Where are the electrons of Sr³⁺?

The strontium ion Sr³⁺ has 35 electrons and a fixed nucleus, with H = Σᵢ(−½∇ᵢ² − 38/rᵢ) + W (continuum, nonrelativistic, atomic units), where W sums 1/rᵢⱼ over 595 pairs. Let n count the electrons within R of the nucleus. Bound ⟨n⟩ in an exact ground state, of energy E, for R = 0.056, 0.22, 0.92 and 2 bohr.

Bounds are rounded outwards (lower ones down, upper ones up). The gap and percentages come from the printed numbers.

The Hartree–Fock determinant [Ar] 3d¹⁰ 4s² 4p⁵ ²P° gives E ≤ −3129.4. So for any number t, a lower bound L on H + tn gives, in the ground state, t⟨n⟩ ≥ L − E ≥ L + 3129.4. Smearing the 35 electrons to Gaussians of width s lowers their repulsion, and their difference from a screening charge (charges q shaped like exp(−r²/a²)) has a positive Coulomb energy. Dropping that square gives Onsager's inequality W ≥ Σᵢu(rᵢ) − D, with u(r) = maxₛ[Σq erf(r/√(a² + s²))/r − 1/(√(2π)s)] and D = ΣΣqq′/√(π(a² + a′²)). That leaves independent electrons, whose lowest levels we add up. At t = 0, (q, a) = (1.8, 0.041), (6.4, 0.12), (17.2, 0.38), (9.5, 1.1) gives D ≤ 1254.59 (the unrounded sum of self-energies near 31.5, 136, 311, 32.7 and cross terms near 103, 91.4, 17.5, 312, 62.0, 158). At a few radii, with one term for each Gaussian and the smeared electron's self-energy last, adding the terms as rounded:

r | best s | u(r) | screened charge 38 − ru
0.02 | 0.028 | 39 + 58 + 51 + 10 − 14 = 144 | 35.1
0.05 | 0.035 | 29.2 + 54.8 + 50.6 + 9.7 − 11.4 = 132.9 | 31.4
0.1 | 0.052 | 17.4 + 46.1 + 49.5 + 9.7 − 7.7 = 115.0 | 26.5
0.2 | 0.085 | 9.0 + 30.3 + 45.8 + 9.6 − 4.7 = 90.0 | 20.0
0.5 | 0.18 | 3.60 + 12.79 + 31.21 + 9.01 − 2.22 = 54.39 | 10.8
1 | 0.38 | 1.80 + 6.40 + 17.05 + 7.37 − 1.05 = 31.57 | 6.4
2 | 0.82 | 0.90 + 3.20 + 8.58 + 4.56 − 0.49 = 16.75 | 4.5

Lower bounds on the filled levels of −½∇² − 38/r + u are 1s² −585.66, 2s² −80.94, 2p⁶ −74.58, 3s² −14.22, 3p⁶ −11.77, 3d¹⁰ −7.20, 4s² −2.97, 4p⁵ −2.30, so E ≥ −1969.18 − 1254.59 ≥ −3223.8. That gap, 94.4 or 3.0% of the upper bound's size, gets divided by t, so t can't be small, while a large t distorts the atom.

The term tn is a barrier of radius R for t > 0, which bounds the count from below, and a well for t < 0, which bounds it from above. The screening is refitted each time. The table has the best t tried from a round series, and, if that gives information, a smaller and a larger one.

R | t | L | count
0.056 | 150 | −2936.0 | ≥ 1.2
0.056 | 300 | −2678.5 | ≥ 1.5
0.056 | 700 | −2188.8 | ≥ 1.3
0.056 | −150 | −3544.7 | ≤ 2.8
0.056 | −300 | −3907.6 | ≤ 2.6
0.056 | −700 | −5209.7 | ≤ 3.0
0.22 | 30 | −2936.6 | ≥ 6.4
0.22 | 70 | −2601.8 | ≥ 7.5
0.22 | 150 | −2198.1 | ≥ 6.2
0.22 | −20 | −3432.1 | ≤ 15.2
0.22 | −50 | −3781.3 | ≤ 13.1
0.22 | −100 | −4499.3 | ≤ 13.7
0.92 | 10 | −2953.3 | ≥ 17.6
0.92 | 20 | −2739.7 | ≥ 19.4
0.92 | 50 | −2364.1 | ≥ 15.3
0.92 | −50 | −4879.1 | ≤ 34.994
0.92 | −100 | −6619.9 | ≤ 34.91
0.92 | −200 | −10113.6 | ≤ 34.93
2 | 10 | −2926.1 | ≥ 20.3
2 | 20 | −2685.2 | ≥ 22.2
2 | 50 | −2255.1 | ≥ 17.4
2 | −300 | −13720.5 | ≤ 35.4 (no information)

For the barrier of height 70 and radius 0.22, (q, a) = (1.9, 0.044), (4.6, 0.14), (18.5, 0.43), (9.6, 1.2) gives D ≤ 1028.10 and, per electron, the lower bounds 1s² −538.72, 2s² −48.42, 2p⁶ −37.29, 3s² −11.50, 3p⁶ −9.14, 3d¹⁰ −8.10, 4s² −2.84, 4p⁵ −2.22, so H + tn ≥ −1573.64 − 1028.10 ≥ −2601.8. Hence ⟨n⟩ ≥ (−2601.8 + 3129.4)/70 ≥ 7.5. Keeping the screening of t = 0 would give only 7.0.

For the well of depth 50 and radius 0.22, (q, a) = (1.8, 0.041), (8.9, 0.13), (15.5, 0.34), (8.6, 1.1) gives D ≤ 1459.98 and, per electron, the lower bounds 1s² −619.78, 2s² −110.49, 2p⁶ −106.63, 3s² −14.06, 3p⁶ −11.54, 3d¹⁰ −10.60, 4s² −2.99, 4p⁵ −2.33, so H + tn ≥ −2321.31 − 1459.98 ≥ −3781.3. Hence ⟨n⟩ ≤ (−3781.3 + 3129.4)/(−50) ≤ 13.1. Keeping the screening of t = 0 would give only 13.6.

Taking the best rows, and that the count lies between 0 and 35:

R | subshells with ⟨r⟩ < R | determinant's count | certified count | enclosed charge 38 − ⟨n⟩
0.056 | 1s | 2.0 | 1.5 to 2.6 | 35.4 to 36.5
0.22 | 1s 2s 2p | 9.8 | 7.5 to 13.1 | 24.9 to 30.5
0.92 | 1s 2s 2p 3s 3p 3d | 28.0 | 19.4 to 34.91 | 3.09 to 18.6
2 | 1s 2s 2p 3s 3p 3d 4s 4p | 34.0 | 22.2 to 35.0 | 3.0 to 15.8

The intervals span 55%, 57%, 55% and 38% of the determinant's counts. On average at most 12.8 electrons lie beyond 2 bohr.